Casimir inequalities for the spin-½ Heisenberg triangular tube

Each cell n ∈ ℤ has spins aₙ, bₙ and cₙ of length ½ (ħ = 1), and

H = Σₙ [2 (aₙ·aₙ₊₁ + bₙ·bₙ₊₁ + cₙ·cₙ₊₁) − aₙ·bₙ − bₙ·cₙ − aₙ·cₙ].

Bound the ground-state energy per cell, e, in exact rationals by adding angular momenta.

Bounds and percentage ranges are rounded outwards (lower ends down, upper ends up). The gap and percentages come from the printed bounds.

Averaged over n, let x = ⟨aₙ·aₙ₊₁ + bₙ·bₙ₊₁ + cₙ·cₙ₊₁⟩/3 and y = ⟨aₙ·bₙ + aₙ·cₙ + bₙ·cₙ⟩/3, so that e = 6x − 3y. A block here is two groups of spins, with one coupling inside each and one between them. The pairs in a group of total length A add up to [A(A + 1) − Σs(s + 1)]/2, and groups of lengths A ≥ B have a scalar product in [−B(A + 1), AB]. A block's lowest level, averaged over its images under the lattice's symmetries, is a linear inequality on the means, and a linear program combines these.

Single bonds give x ≥ −3/4 and y ≤ 1/4, so e ≥ −9/2 − 3/4 = −21/4 = −5.25.

Blocks of three spins:
- a₂·(a₁ + a₃) ≥ −½×(1 + 1), so x ≥ −1/2 (the last optimum had −3/4).
Then e = 6x − 3y ≥ −3 − 3/4 = −15/4 = −3.75. An optimal point is x = −1/2, y = 1/4. Such blocks of four, five or six gain nothing in x and y alone.

All two-group blocks of up to six among seven consecutive spins (ordered a₁, b₁, c₁, a₂, …), with 5 unknowns, stay at −15/4.

From above, take products of blocks in which two groups at full length are coupled to their least total spin. The projection theorem gives the moments, and a bond between blocks has their product. Periods of 1, 2 and 3 cells were searched.
- Single spins, repeated every two cells: point a₁, b₁, c₁ up and a₂, b₂, c₂ down. Then x = −1/4 and y = 1/4, so e ≤ −9/4 = −2.25.
- Pairs: nothing lower was found.
- Up to four spins: nothing lower was found.

Numerically, weighted clusters of 13 spins certify e ≥ −3.212 (1 s for the best cluster tried), and a matrix-product state of bond dimension 32 certifies e ≤ −3.043 (1 s). The gap between the rational bounds −15/4 and −9/4 is 1.50, about 49% of |e| ≈ 3.043. By the numerical bounds, the rational lower bound's own error is 35 to 48% of that gap.

The matrix-product state has x = −0.4137 and y = 0.1871 (uncertified). Its excess over −15/4 is the sum of each inequality's slack times its multiplier:

inequality | slack | multiplier | product
x ≥ −1/2 | 0.0863 | 6 | 0.5178
y ≤ 1/4 | 0.0629 | 3 | 0.1887

These products, from the rounded means, add up to 0.7065.